Limits on short-range order in an alloy on the pyrochlore lattice

The infinite pyrochlore lattice has sites (0,0,0), (1,1,0), (1,0,1), (0,1,1), repeated with periods (2,2,0), (2,0,2) and (0,2,2), with metric R² = x² + y² + z². A fraction θ of the sites hold solute atoms (n = 1), and the rest host atoms (n = 0). Each symmetry class of pairs has a mean P = ⟨nᵢnⱼ⟩ and a Warren–Cowley parameter α = (P − θ²)/(θ − θ²).

class | R² | example | pairs per site
1 | 2 | (0,0,0) to (1,1,0) | 3
3 | 8 | (0,0,0) to (−2,2,0), no site at its midpoint | 3
3′ | 8 | (0,0,0) to (2,2,0), a site at its midpoint | 3
4 | 10 | (0,0,0) to (−3,1,0) | 6

Bound α₄ from both sides, over all arrangements with (θ, α₁, α₃, α₃′) = (1/4, −0.3, −0.15, 0.1).

An inequality that holds in every state of a small cluster can be averaged over all the cluster's symmetry images. That makes it a linear constraint on the moments (θ, P₁, P₃, P₃′, P₄) in any configuration, periodic or not. Below, a, b, c, … are the values on a cluster's sites, in order, and brackets give the classes of their pairs. Coexisting domains of periodic structures attain any weighted mean of their moments.

For (1/4, −0.3, −0.15, 0.1), P = (1 + 3α)/16.
Trivially P₁ ≥ 0, so α₁ ≥ −1/3. Let I be solute atoms only where x + y + z ≡ 0 mod 4 (4-site cell, space group R-3m), with moments (1/4, 0, 1/4, 1/4, 0). Pure I attains it.
On the pair a (0,0,0), b (1,1,0) [in class 1], L₁ = ⟨b(1−a)⟩ = θ − P₁ ≥ 0.
P₁ = θ − L₁ ≤ 1/4, so α₁ ≤ 1. Let II be the pure host, with moments (0, 0, 0, 0, 0). Let III be the pure solute, with moments (1, 1, 1, 1, 1). The mixture (3/4) II + (1/4) III attains it.

Now fix α₁ = −0.3, so that P₁ = 1/160.
Trivially P₃ ≥ 0, so α₃ ≥ −1/3. Let IV be solute atoms only at (0,0,0), (3,2,1), (1,3,2), (2,1,3), with periods (4,0,0), (0,4,0), (0,0,4) (16-site cell, space group P4₃32), with moments (1/4, 0, 0, 0, 0). Let V be solute atoms only at (1,3,−2), (0,−1,−1), (1,2,−1), (0,0,0), (1,1,0), (1,0,1), (0,1,1), (1,−1,2), (0,2,2), (1,−2,3), (0,3,3), (0,4,4), with periods (4,0,0), (2,6,0), (2,0,6) (36-site cell, space group I4₁/amd), with moments (1/3, 5/27, 0, 1/9, 2/27). The mixture (9/800) II + (191/200) IV + (27/800) V attains it.
On (0,0,0), (−2,2,0) [in class 3], L₂ = ⟨b(1−a)⟩ = θ − P₃ ≥ 0.
P₃ = θ − L₂ ≤ 1/4, so α₃ ≤ 1. Let VI be solute atoms only at (1,1,0), (1,0,1), (1,4,1), with periods (2,0,2), (0,2,2), (2,2,−4) (8-site cell, space group C2/m), with moments (3/8, 1/12, 3/8, 1/4, 1/12). The mixture (3/80) II + (71/80) I + (3/40) VI attains it.

Now fix α₃ = −0.15, so that P₁ = 1/160 and P₃ = 11/320.
Trivially P₃′ ≥ 0, so α₃′ ≥ −1/3. Let VII be solute atoms only at (1,1,0), (0,1,1), (2,3,1), (1,3,2), with periods (2,0,2), (2,4,−2), (−2,4,2) (16-site cell, space group Cmcm), with moments (1/4, 1/24, 1/4, 0, 1/24). Let VIII be solute atoms only at (0,0,0), (−2,2,0), (3,3,0), (1,0,1), (0,1,1), (3,2,1), (2,3,1), (0,−2,2), (1,−1,2), (−2,0,2), (−1,1,2), (0,−1,3), (−1,0,3), (2,1,3), (1,2,3), (1,1,4), with periods (4,4,0), (4,0,4), (0,4,4) (32-site cell, space group F-43m), with moments (1/2, 1/4, 1/2, 0, 1/4). The mixture (1/320) II + (69/80) IV + (21/160) VII + (1/320) VIII attains it.
On the regular tetrahedron a (0,0,0), b (2,2,0), c (2,0,2), d (0,2,2) [bc, bd, cd in class 3; ab, ac, ad in 3′], the integer N = b+c+d−a has ⟨N⟩ = 2θ and ⟨N²⟩ = 4θ + 6P₃ − 6P₃′, so N(N−1) ≥ 0 gives L₃ = θ + 3P₃ − 3P₃′ ≥ 0.
P₃′ = (θ + 3P₃ − L₃)/3 ≤ 113/960, so α₃′ ≤ 53/180. Let IX be solute atoms only at (5,1,0), (0,1,1), (3,2,1), (1,4,1), (0,3,3), (1,1,4), with periods (4,−2,2), (2,4,−2), (−2,2,4) (28-site cell, space group R3), with moments (3/14, 0, 0, 1/14, 1/14). Let X be solute atoms only at (0,0,0), (2,3,1), (0,5,1), (1,2,3), with periods (2,0,2), (2,4,−2), (−2,4,2) (16-site cell, space group P2/c), with moments (1/4, 0, 1/24, 1/8, 1/12). Let XI be solute atoms only at (0,0,0), (1,4,1), with periods (2,0,2), (0,2,2), (2,2,−4) (8-site cell, space group C2/c), with moments (1/4, 0, 1/12, 1/6, 1/12). Let XII be solute atoms only at (0,0,0), (−3,1,0), (5,1,0), (2,2,0), (0,−3,1), (0,1,1), (3,2,1), (0,5,1), (1,3,2), (−1,0,3), (3,0,3), (0,0,4), with periods (2,2,4), (−2,4,2), (4,4,−4) (36-site cell, space group P3₂12), with moments (1/3, 1/18, 0, 1/9, 5/36). The mixture (21/80) IX + (17/40) X + (1/5) XI + (9/80) XII attains it.

Now fix α₃′ = 0.1, so that P₁ = 1/160, P₃ = 11/320 and P₃′ = 13/160.
On a (3,0,−1), b (2,1,−1), c (3,−1,0), d (0,0,0), e (4,0,0), f (1,1,0), g (2,2,0), k (2,−1,1), l (1,0,1), m (0,1,1), o (4,1,1), p (3,2,1), r (2,0,2), s (3,1,2), add these lines, whose means follow the arrows:
  6(d + m) − 3(a + b + c + e + f + g + k + l + o + p + r + s) → −24θ
  7(bg + kr) + 6dm + ab + ac + ae + bf + ce + ck + eo + fg + fl + gp + kl + lr + op + os + ps + rs → 36P₁
  7(bk + gr) + al + ap + bo + cf + cs + eg + er + fs + ko + lp → 24P₃
  −6(bm + dg + dr + km) → −24P₃′
  7(br + gk) + ar + as + bs + cg + cp + ef + el + fo + kp + lo → 24P₄
  af + ag + ak + ao + bc + be + bl + bp + cl + co + cr + ek + ep + es + fk + fp + fr + gl + go + gs + ks + ls + or + pr − 6(bd + dk + gm + mr) → 0, in a further class 2, with R² = 6
Over 2¹⁴ states the least sum is −6, so L₄ = 1 − 4θ + 6P₁ + 4P₃ − 4P₃′ + 4P₄ ≥ 0.
P₄ = (4θ + 4P₃′ + L₄ − 1 − 6P₁ − 4P₃)/4 ≥ 3/80, so α₄ ≥ −2/15. Let XIII be solute atoms only at (−1,1,−2), (1,−2,−1), (1,2,−1), (0,0,0), (3,3,0), (−2,−1,1), (2,−1,1), (4,1,1), (3,2,1), (1,4,1), (−1,1,2), (1,3,2), (3,0,3), (2,1,3), (0,3,3), (1,1,4), with periods (4,4,4), (4,−4,4), (−4,4,4) (64-site cell, space group R32), with moments (1/4, 1/32, 1/32, 7/64, 1/32). The mixture (17/40) IV + (3/40) X + (3/10) XI + (1/5) XIII attains it.
On a cluster of 16 sites, optimized weights (not listed), checked on all 2¹⁶ states, give L₅ = 1 + 5θ + 32P₁ − 6P₃ + 5P₃′ − 25P₄ ≥ 0.
P₄ = (1 + 5θ + 32P₁ − 6P₃ + 5P₃′ − L₅)/25 ≤ 53/500, so α₄ ≤ 29/125. Let XIV be solute atoms only at (1,−2,−1), (2,1,−1), (0,3,−1), (0,0,0), (4,0,0), (−2,2,0), (3,−2,1), (−2,−1,1), (3,2,1), (0,5,1), (1,−1,2), (0,2,2), (2,4,2), (−1,0,3), (2,1,3), (1,0,5), with periods (4,4,4), (4,−4,4), (−4,4,4) (64-site cell, space group R3), with moments (1/4, 0, 1/32, 7/64, 3/32). Let XV be solute atoms only at (0,0,0), (3,3,0), (4,1,1), (1,4,1), (3,0,3), (0,3,3), (1,1,4), with periods (4,−2,2), (2,4,−2), (−2,2,4) (28-site cell, space group R-3), with moments (1/4, 0, 1/28, 1/28, 1/14). Let XVI be solute atoms only at (−1,1,−2), (1,3,−2), (2,1,−1), (2,−2,0), (−1,−1,0), (0,0,0), (5,1,0), (−1,2,1), (2,3,1), (0,5,1), (2,0,2), (4,2,2), (0,−1,3), (−1,0,3), (1,2,3), (1,0,5), with periods (4,4,4), (4,−4,4), (−4,4,4) (64-site cell, space group I-4), with moments (1/4, 1/96, 1/48, 5/48, 11/96). The mixture (96/505) XIV + (2443/8080) XV + (963/2020) XVI + (249/8080) VII only reaches 1061/6060. These bounds on α₄ span 27% of a lone pair's range, −1/3 to 1.

The searches whose results were kept took 2 s.